A ground-state mean from energy bounds: an Ising–XXZ model on an open ladder of three rungs

Each site has a spin ½ with Pauli matrices X, Y, Z, and a string is a product of these. Enclose ⟨O⟩ in any ground state, for
  (a) H = Z₁Z₂ + Z₁Z₃ + Z₂Z₄ + Z₃Z₄ + Z₃Z₅ + Z₄Z₆ + Z₅Z₆ + 2X₃X₄ + 2Y₃Y₄ + 2X₁X₂ + 2Y₁Y₂
    O = −Z₁Z₂ − Z₁Z₃ − Z₂Z₄ − Z₃Z₄ − Z₃Z₅ − Z₄Z₆ − Z₅Z₆
  (b) H = 4Z₁Z₂ + 2Z₁Z₃ + 2Z₂Z₄ + 2Z₃Z₄ + 2Z₃Z₅ + 2Z₄Z₆ + 4Z₅Z₆ + 2X₅X₆ + 2Y₅Y₆ + X₁X₃ + Y₁Y₃
    O = −X₅X₆

Bounds are rounded outwards (lower ones down, upper ones up). Percentages come from the rounded numbers as printed.

(a) For an upper bound, start from the uniform mixture with X₁X₂ = Y₁Y₂ = X₃X₄ = Y₃Y₄ = Z₅Z₆ = −1. With c = cos θ and s = sin θ, U = exp(iθG/2) has U†PU = cP + i·sPG if P anticommutes with G. Apply U in turn for
  G = Y₃X₄Z₆, c₁ = 15/17, s₁ = −8/17
  G = X₁Y₂Z₄, c₂ = 24/25, s₂ = 7/25
Only products of the fixed strings have nonzero means in the starting state, so ⟨Z₁Z₂⟩ = ⟨Z₃Z₄⟩ = ⟨Z₅Z₆⟩ = −1, ⟨Z₁Z₃⟩ = ⟨Z₂Z₄⟩ = −s₂ = −7/25, ⟨Z₃Z₅⟩ = ⟨Z₄Z₆⟩ = s₁ = −8/17, ⟨X₃X₄⟩ = ⟨Y₃Y₄⟩ = −c₁c₂ = −72/85, ⟨X₁X₂⟩ = ⟨Y₁Y₂⟩ = −c₂ = −24/25. This gives ⟨H⟩ = −1 − 7/25 − 7/25 − 1 − 8/17 − 8/17 − 1 + 2·(−72/85) + 2·(−72/85) + 2·(−24/25) + 2·(−24/25) = −997/85 ≤ −11.7294.

If K = H + λO has ⟨K⟩ ≥ L in every state, then in a ground state λ⟨O⟩ is at least L minus the trial energy.

For λ = 1/2, K = (1/2)Z₁Z₂ + (1/2)Z₁Z₃ + (1/2)Z₂Z₄ + (1/2)Z₃Z₄ + (1/2)Z₃Z₅ + (1/2)Z₄Z₆ + (1/2)Z₅Z₆ + 2X₃X₄ + 2Y₃Y₄ + 2X₁X₂ + 2Y₁Y₂. On any set of mutually anticommuting strings P, Σ⟨P⟩² ≤ 1, because the operator Σ⟨P⟩P has the mean Σ⟨P⟩² and squares to that same number. These inequalities can be added with weights. The weighted sets
  1 × {Z₁Z₂}
  4 × {Z₁Z₃, X₁X₂}
  4 × {Z₂Z₄, Y₁Y₂}
  1 × {Z₃Z₄}
  4 × {Z₃Z₅, Y₃Y₄}
  4 × {Z₄Z₆, X₃X₄}
  1 × {Z₅Z₆}
add up to ⟨Z₁Z₂⟩² + 4⟨Z₁Z₃⟩² + 4⟨Z₂Z₄⟩² + ⟨Z₃Z₄⟩² + 4⟨Z₃Z₅⟩² + 4⟨Z₄Z₆⟩² + ⟨Z₅Z₆⟩² + 4⟨X₃X₄⟩² + 4⟨Y₃Y₄⟩² + 4⟨X₁X₂⟩² + 4⟨Y₁Y₂⟩² ≤ 19. By Cauchy–Schwarz, with each squared coupling divided by its coefficient in that sum,
  ⟨K⟩² ≤ 19·((1/4)/1 + (1/4)/4 + (1/4)/4 + (1/4)/1 + (1/4)/4 + (1/4)/4 + (1/4)/1 + 4/4 + 4/4 + 4/4 + 4/4) = 95,
so ⟨O⟩ ≥ (−√95 + 11.7294)/(1/2) ≥ 3.965.

For λ = −1/2, K = (3/2)Z₁Z₂ + (3/2)Z₁Z₃ + (3/2)Z₂Z₄ + (3/2)Z₃Z₄ + (3/2)Z₃Z₅ + (3/2)Z₄Z₆ + (3/2)Z₅Z₆ + 2X₃X₄ + 2Y₃Y₄ + 2X₁X₂ + 2Y₁Y₂. The weighted sets
  3 × {Z₁Z₂}
  5 × {Z₁Z₃, X₁X₂}
  5 × {Z₂Z₄, Y₁Y₂}
  3 × {Z₃Z₄}
  5 × {Z₃Z₅, Y₃Y₄}
  5 × {Z₄Z₆, X₃X₄}
  3 × {Z₅Z₆}
add up to 3⟨Z₁Z₂⟩² + 5⟨Z₁Z₃⟩² + 5⟨Z₂Z₄⟩² + 3⟨Z₃Z₄⟩² + 5⟨Z₃Z₅⟩² + 5⟨Z₄Z₆⟩² + 3⟨Z₅Z₆⟩² + 5⟨X₃X₄⟩² + 5⟨Y₃Y₄⟩² + 5⟨X₁X₂⟩² + 5⟨Y₁Y₂⟩² ≤ 29. By Cauchy–Schwarz,
  ⟨K⟩² ≤ 29·((9/4)/3 + (9/4)/5 + (9/4)/5 + (9/4)/3 + (9/4)/5 + (9/4)/5 + (9/4)/3 + 4/5 + 4/5 + 4/5 + 4/5) = 841/4,
so ⟨O⟩ ≤ (√(841/4) − 11.7294)/(1/2) ≤ 5.542.

Hence 3.965 ≤ ⟨O⟩ ≤ 5.542, which is 11% of [−7, 7]. Numerically (uncertified) ⟨O⟩ ≈ 4.512.

(b) For an upper bound, take these blocks side by side (unnormalized, with Z = 1 on ↑):
  |↑↑↓⟩ − 7|↓↑↑⟩ on sites 1, 2 and 3, with ⟨Z₂⟩ = 1, ⟨Z₃⟩ = 24/25, ⟨X₁X₃⟩ = ⟨Y₁Y₃⟩ = −7/25, ⟨Z₁Z₂⟩ = −24/25, ⟨Z₁Z₃⟩ = −1
  2|↓↑↓⟩ − 5|↓↓↑⟩ on sites 4, 5 and 6, with ⟨Z₄⟩ = ⟨Z₅Z₆⟩ = −1, ⟨Z₅⟩ = ⟨Z₄Z₆⟩ = −21/29, ⟨X₅X₆⟩ = ⟨Y₅Y₆⟩ = −20/29
A term's mean is the product of its parts' means in the blocks. This gives ⟨H⟩ = 4·(−24/25) + 2·(−1) + 2·(−1) + 2·(24/25)·(−1) + 2·(24/25)·(−21/29) + 2·(−21/29) + 4·(−1) + 2·(−20/29) + 2·(−20/29) − 7/25 − 7/25 = −2888/145 ≤ −19.9172.

For λ = 1, K = 4Z₁Z₂ + 2Z₁Z₃ + 2Z₂Z₄ + 2Z₃Z₄ + 2Z₃Z₅ + 2Z₄Z₆ + 4Z₅Z₆ + X₅X₆ + 2Y₅Y₆ + X₁X₃ + Y₁Y₃. The weighted sets
  6 × {Z₁Z₂, X₁X₃}
  4 × {Z₁Z₃}
  2 × {Z₁Z₂, Y₁Y₃}
  4 × {Z₂Z₄}
  4 × {Z₃Z₄, Y₁Y₃}
  3 × {Z₄Z₆, X₅X₆}
  8 × {Z₅Z₆}
  5 × {Z₃Z₅, Y₅Y₆}
  2 × {Z₄Z₆, Y₅Y₆}
add up to 8⟨Z₁Z₂⟩² + 4⟨Z₁Z₃⟩² + 4⟨Z₂Z₄⟩² + 4⟨Z₃Z₄⟩² + 5⟨Z₃Z₅⟩² + 5⟨Z₄Z₆⟩² + 8⟨Z₅Z₆⟩² + 3⟨X₅X₆⟩² + 7⟨Y₅Y₆⟩² + 6⟨X₁X₃⟩² + 6⟨Y₁Y₃⟩² ≤ 38. By Cauchy–Schwarz,
  ⟨K⟩² ≤ 38·(16/8 + 4/4 + 4/4 + 4/4 + 4/5 + 4/5 + 16/8 + 1/3 + 4/7 + 1/6 + 1/6) = 39254/105,
so ⟨O⟩ ≥ (−√(39254/105) + 19.9172) ≥ 0.582.

For λ = −1, K = 4Z₁Z₂ + 2Z₁Z₃ + 2Z₂Z₄ + 2Z₃Z₄ + 2Z₃Z₅ + 2Z₄Z₆ + 4Z₅Z₆ + 3X₅X₆ + 2Y₅Y₆ + X₁X₃ + Y₁Y₃. The weighted sets
  5 × {Z₁Z₂, X₁X₃}
  3 × {Z₁Z₃}
  2 × {Z₁Z₂, Y₁Y₃}
  3 × {Z₂Z₄}
  3 × {Z₃Z₄, Y₁Y₃}
  1 × {Z₃Z₅, X₅X₆}
  5 × {Z₄Z₆, X₅X₆}
  6 × {Z₅Z₆}
  4 × {Z₃Z₅, Y₅Y₆}
add up to 7⟨Z₁Z₂⟩² + 3⟨Z₁Z₃⟩² + 3⟨Z₂Z₄⟩² + 3⟨Z₃Z₄⟩² + 5⟨Z₃Z₅⟩² + 5⟨Z₄Z₆⟩² + 6⟨Z₅Z₆⟩² + 6⟨X₅X₆⟩² + 4⟨Y₅Y₆⟩² + 5⟨X₁X₃⟩² + 5⟨Y₁Y₃⟩² ≤ 32. By Cauchy–Schwarz,
  ⟨K⟩² ≤ 32·(16/7 + 4/3 + 4/3 + 4/3 + 4/5 + 4/5 + 16/6 + 9/6 + 4/4 + 1/5 + 1/5) = 9040/21,
so ⟨O⟩ ≤ (√(9040/21) − 19.9172) ≤ 0.831.

Hence 0.582 ≤ ⟨O⟩ ≤ 0.831, which is 12% of [−1, 1]. Numerically ⟨O⟩ ≈ 0.715.